The three lowest ³S levels of Be²⁺, with the nucleus screened at κ = 0.02

Two electrons move in continuous space around a fixed nucleus of charge 4. In atomic units,
H = p₁²/2 + p₂²/2 − 4exp(−0.02r₁)/r₁ − 4exp(−0.02r₂)/r₂ + 1/r₁₂.
The ³S sector has L = 0, even parity and antisymmetry in the positions of 1 and 2. Its continuum starts at E∞, the screened 1s energy of Be³⁺. Enclose its lowest levels E₁ ≤ E₂ ≤ E₃, relative to the binding energies Bₖ = E∞ − Eₖ, taking the bound on E₄ from a homotopy.

Bounds and the final ranges are rounded outwards (lower ends down, upper ends up), but Ritz values along the path to the nearest. Gaps, shortfalls and margins come from the printed numbers, unless stated otherwise.

The start. Dropping 1/r₁₂ leaves H(0), two electrons in −4exp(−0.02r)/r. Counting nodes in interval arithmetic gives −7.920299007 ≤ E∞ ≤ −7.920299006. Every other orbital lies above −2.0, and twice that exceeds E∞, so below E∞ one electron stays in 1s. Screening raises a level by between 0 and 0.08:
orbital | Coulomb | screened ≥ | Coulomb + 0.08
2s | −2.0000 | −1.9212 | −1.9200
3s | −0.8889 | −0.8116 | −0.8089
4s | −0.5000 | −0.4247 | −0.4200
5s | −0.3200 | −0.2471 | −0.2400
6s | −0.2222 | −0.1522 | −0.1422
7s | −0.1633 | −0.0964 | −0.0833
8s | −0.1250 | −0.0616 | −0.0450
9s | −0.0988 | −0.0391 | −0.0188
Adding E∞, the lowest ³S levels of H(0) are at least −9.8415 (1s2s), −8.7319 (1s3s), −8.3450 (1s4s), −8.1674 (1s5s), −8.0725 (1s6s), −8.0167 (1s7s), −7.9819 (1s8s) and −7.9594 (1s9s).

The homotopy. H(t) = H(0) + t/r₁₂ increases with t, so a lower bound on a level holds for all later t. Each step picks a t at which level j is still under the known bound ρ on level j + 1, and bounds level j by Temple's inequality, Eⱼ ≥ ⟨H⟩ − σ²/(ρ − ⟨H⟩), for a function of 99 terms with variance σ². It starts from H(0)'s level 7, and rounds each bound down:
t | known | ⟨H(t)⟩ | σ² | new
0.485 | E₇ ≥ −7.9819 | −7.98297 | 9.64e-7 | E₆ ≥ −7.9839
0.965 | E₆ ≥ −7.9839 | −7.98594 | 3.67e-6 | E₅ ≥ −7.9878
1 | E₅ ≥ −7.9878 | −8.03873 | 7.98e-6 | E₄ ≥ −8.0389
So the index falls from 7 to 4, and that level's Ritz value at t = 1 is −8.0388.

The lowest Ritz values along the path, in the homotopy's space of 99 terms:
t | E₁ | E₂ | E₃ | E₄ | E₅
0 | −9.8415 | −8.7318 | −8.3449 | −8.1673 | −8.0724
0.25 | −9.6566 | −8.6402 | −8.2912 | −8.1323 | −8.0479
0.5 | −9.4777 | −8.5528 | −8.2402 | −8.0991 | −8.0249
0.75 | −9.3051 | −8.4695 | −8.1919 | −8.0680 | −8.0033
1 | −9.1388 | −8.3905 | −8.1464 | −8.0388 | −7.9832

Temple and Lehmann. Take the bound on E₄ as ρ = −8.0389. No level lies between E₃ and ρ, so (H − E₃)(H + 8.0389) ≥ 0. Any ψ with ⟨H⟩ < −8.0389 and variance σ² then gives E₃ ≥ ⟨H⟩ − σ²/(−8.0389 − ⟨H⟩). Temple's bound uses the third Rayleigh–Ritz function, and Lehmann's the function that maximizes the right-hand side, among
ψ = P(Ω) exp(−4r₁ − 0.58r₂) + P(Ω − 2) exp(−6r₁ − 6r₂) − (1 ↔ 2),
where each P(n) is any polynomial of degree n in r₁, r₂, r₁₂ (absent for n < 0). The table gives the Ritz upper bound, that function's variance, the two lower bounds, and the gap from Lehmann to Ritz.
Ω | terms | Ritz | σ² | Temple | Lehmann | gap/B₃ | seconds
1 | 4 | −0.13 | 28.2 | – | – | – | 0.04
2 | 10 | −8.0647 | 2.445 | −103 | −8.33 | 1.2 | 0.06
3 | 21 | −8.1276 | 0.327 | −11.9 | −8.155 | 0.12 | 0.2
4 | 38 | −8.1425 | 0.111 | −9.3 | −8.1474 | 0.022 | 0.3
5 | 63 | −8.1459 | 0.0213 | −8.35 | −8.1472 | 0.0057 | 0.9
6 | 97 | −8.14640 | 0.00265 | −8.172 | −8.14675 | 0.0015 | 2
7 | 142 | −8.146445 | 2.73e-4 | −8.1490 | −8.146513 | 3.0e-4 | 4
8 | 199 | −8.146448 | 2.76e-5 | −8.14671 | −8.146459 | 4.9e-5 | 8
Up to Ω = 1 the Ritz value exceeds −8.0389, so no lower bound is given. At Ω = 3, by the unrounded values, Lehmann gives up about 0.0094 in ⟨H⟩ to cut σ² from 0.327 to 0.00284. Interval arithmetic certifies −8.146459 ≤ E₃ ≤ −8.146448, and the upper bound gives the scale B₃ ≈ 0.2261.

A certificate of 10 terms:
ψ = (1 − 2.61r₂ + 2.13r₂² + 0.00234r₁₂² − 0.619r₂³ − 0.00089r₁₂³ + 0.0543r₂⁴ + 0.000104r₂r₁₂³) exp(−4r₁ − 0.58r₂) + (−0.67r₂ − 2.28r₂²) exp(−6r₁ − 6r₂) − (1 ↔ 2)
has ⟨H⟩ ≈ −8.07348 and σ² ≈ 0.00256. Subtracting 0.00256/0.03458 gives E₃ ≥ −8.1476, which is 0.0051 B₃ short of the upper bound. Refitting without each term in turn, with unrounded coefficients, multiplies the shortfall by 3.6, 2.7, 3.3, 1.0, 4.9, 1.0, 8.4, 1.1, 1.5, 1.3.

Where the slack in E₃ is. By quadrature, each range of the larger distance holds these shares of the Ritz function's probability and variance:
max(r₁, r₂) | probability at Ω = 6 | σ² at Ω = 3 | σ² at Ω = 6
below 0.1 | < 0.1% | 5.3% | 22.8%
0.1 to 1 | 1.2% | 87.4% | 67.1%
1 to 8 | 53.0% | 6.2% | 7.0%
8 to 20 | 45.8% | 1.1% | 2.9%
above 20 | < 0.1% | < 0.1% | 0.2%

Level 2. The lower bound on E₃, rounded down, now serves as ρ = −8.147, with
ψ = P(Ω) exp(−4r₁ − 1.3r₂) + P(Ω − 2) exp(−6r₁ − 6r₂) − (1 ↔ 2).
Ω | terms | Ritz | σ² | Temple | Lehmann | gap/B₂ | seconds
1 | 4 | −7.28 | 21.9 | – | – | – | 0.03
2 | 10 | −8.36 | 0.221 | −9.4 | −8.51 | 0.32 | 0.06
3 | 21 | −8.3890 | 0.0214 | −8.478 | −8.3925 | 0.0074 | 0.2
4 | 38 | −8.39042 | 0.00176 | −8.3977 | −8.39064 | 4.7e-4 | 0.4
5 | 63 | −8.390472 | 3.92e-5 | −8.39064 | −8.390492 | 4.3e-5 | 1
6 | 97 | −8.3904738 | 5.33e-6 | −8.390496 | −8.3904779 | 8.7e-6 | 2
7 | 142 | −8.39047387 | 3.54e-7 | −8.3904754 | −8.39047432 | 9.6e-7 | 4
Up to Ω = 1 the Ritz value exceeds −8.147, so no lower bound is given. At Ω = 2, by the unrounded values, Lehmann gives up about 0.0097 in ⟨H⟩ to cut σ² from 0.221 to 0.0320. So −8.39047432 ≤ E₂ ≤ −8.39047387, and the upper bound gives the scale B₂ ≈ 0.4702.

A certificate of 9 terms:
ψ = (1 − 2.65r₂ − 0.103r₁₂ + 0.839r₂² + 0.0666r₁r₂ − 0.0883r₁r₁₂ + 0.0257r₁₂² + 0.00776r₁r₁₂² + 0.0529r₂⁴) exp(−4r₁ − 1.3r₂) − (1 ↔ 2)
has ⟨H⟩ ≈ −8.39022 and σ² ≈ 9.84e-4. Subtracting 9.84e-4/0.24322 gives E₂ ≥ −8.3943, which is 0.0081 B₂ short of the upper bound. Refitted without each term in turn, the shortfall grows by factors of 19, 22, 4.8, 9.4, 1.6, 1.7, 2.7, 1.2, 31.

Uncertified moments of three trial functions for E₂, where a cusp is the mean logarithmic slope of ψ at contact:
function | Ritz, Ω = 2 | Lehmann, Ω = 2 | Ritz, Ω = 7
⟨r₁⟩ = ⟨r₂⟩ | 1.921 | 1.849 | 2.255
⟨r₁₂⟩ | 3.499 | 3.357 | 4.158
⟨1/r₁₂⟩ | 0.3760 | 0.4095 | 0.3075
cusp in r₁ (Kato's value: −4) | −4.060 | −4.004 | −4.000

Level 1. The lower bound on E₂, rounded down, now serves as ρ = −8.391, with
ψ = P(Ω) exp(−4r₁ − 2r₂) + P(Ω − 2) exp(−6r₁ − 6r₂) − (1 ↔ 2).
Ω | terms | Ritz | σ² | Temple | Lehmann | gap/B₁ | seconds
0 | 1 | −8.0 | 24.8 | – | – | – | 0.02
1 | 4 | −9.11 | 0.401 | −9.67 | −9.22 | 0.090 | 0.05
2 | 10 | −9.1380 | 0.0181 | −9.163 | −9.1405 | 0.0021 | 0.09
3 | 21 | −9.13882 | 0.00104 | −9.1403 | −9.13895 | 1.1e-4 | 0.3
4 | 38 | −9.1388487 | 1.92e-5 | −9.138875 | −9.138863 | 1.2e-5 | 0.5
6 | 97 | −9.13884893 | 1.06e-6 | −9.1388504 | −9.13884956 | 5.2e-7 | 2
Up to Ω = 0 the Ritz value exceeds −8.391, so no lower bound is given. At Ω = 2, by the unrounded values, Lehmann gives up about 0.0019 in ⟨H⟩ to cut σ² from 0.0181 to 0.00323. So −9.13884956 ≤ E₁ ≤ −9.13884893, and the upper bound gives the scale B₁ ≈ 1.219.

A certificate of 8 terms:
ψ = (r₁₂ + 13r₂² − 1.8r₁r₂ − 2.6r₁² + 1.8r₁r₁₂ − 2.7r₂³ + r₁²r₂ + 0.76r₂⁴) exp(−4r₁ − 2r₂) − (1 ↔ 2)
has ⟨H⟩ ≈ −9.13821 and σ² ≈ 0.00174. Subtracting 0.00174/0.74721 gives E₁ ≥ −9.1406, which is 0.0014 B₁ short of the upper bound. Refitted without each term in turn, the shortfall grows by factors of 15, 62, 5.2, 2.8, 5.2, 3.4, 1.6, 2.3.

What mattered for E₁. With the space at Ω = 4 restricted in one way at a time, the unrounded bounds lie this far from the unrounded Ritz value at Ω = 6, in units of B₁:
restriction | terms | Ritz above | Lehmann below
full space | 38 | 1.6e-7 | 1.1e-5
without exp(−6r₁ − 6r₂) | 35 | 2.1e-7 | 1.7e-5
no r₁₂ in P | 17 | 0.0013 | 0.020
even powers of r₁₂ in P | 24 | 8.3e-5 | 0.0045
P linear in r₁₂ | 28 | 1.5e-5 | 6.8e-4
P quadratic in r₁₂ | 34 | 6.0e-7 | 4.8e-5

What the starting level buys:
start at t = 0 | steps in t | E₄ ≥ | margin over E₃'s upper bound, in B₃
E₄ ≥ −8.1674 | none | −8.1674 | too low
E₅ ≥ −8.0725 | 0.695 | −8.0769 | 0.31
E₆ ≥ −8.0167 | 0.575, 1 | −8.0392 | 0.47
E₇ ≥ −7.9819 | 0.485, 0.965, 1 | −8.0389 | 0.48
E₈ ≥ −7.9594 | 0.415, 0.82, 1, 1 | −8.0389 | 0.48

What follows. One unit of energy is about 27.211 eV, and the approximate values come from the lower ends. The last 2 columns show how far each lower bound falls short of the best upper one, divided by that level's scale.
k | Bₖ | ≈ Bₖ in eV | H(0) | Lehmann
1 | 1.21854992 to 1.21855056 | 33.2 | 0.58 | 5.2e-7
2 | 0.47017486 to 0.47017532 | 12.8 | 0.73 | 9.6e-7
3 | 0.226148 to 0.226160 | 6.15 | 0.88 | 4.9e-5
The fourth ³S level is bound by at most 0.12.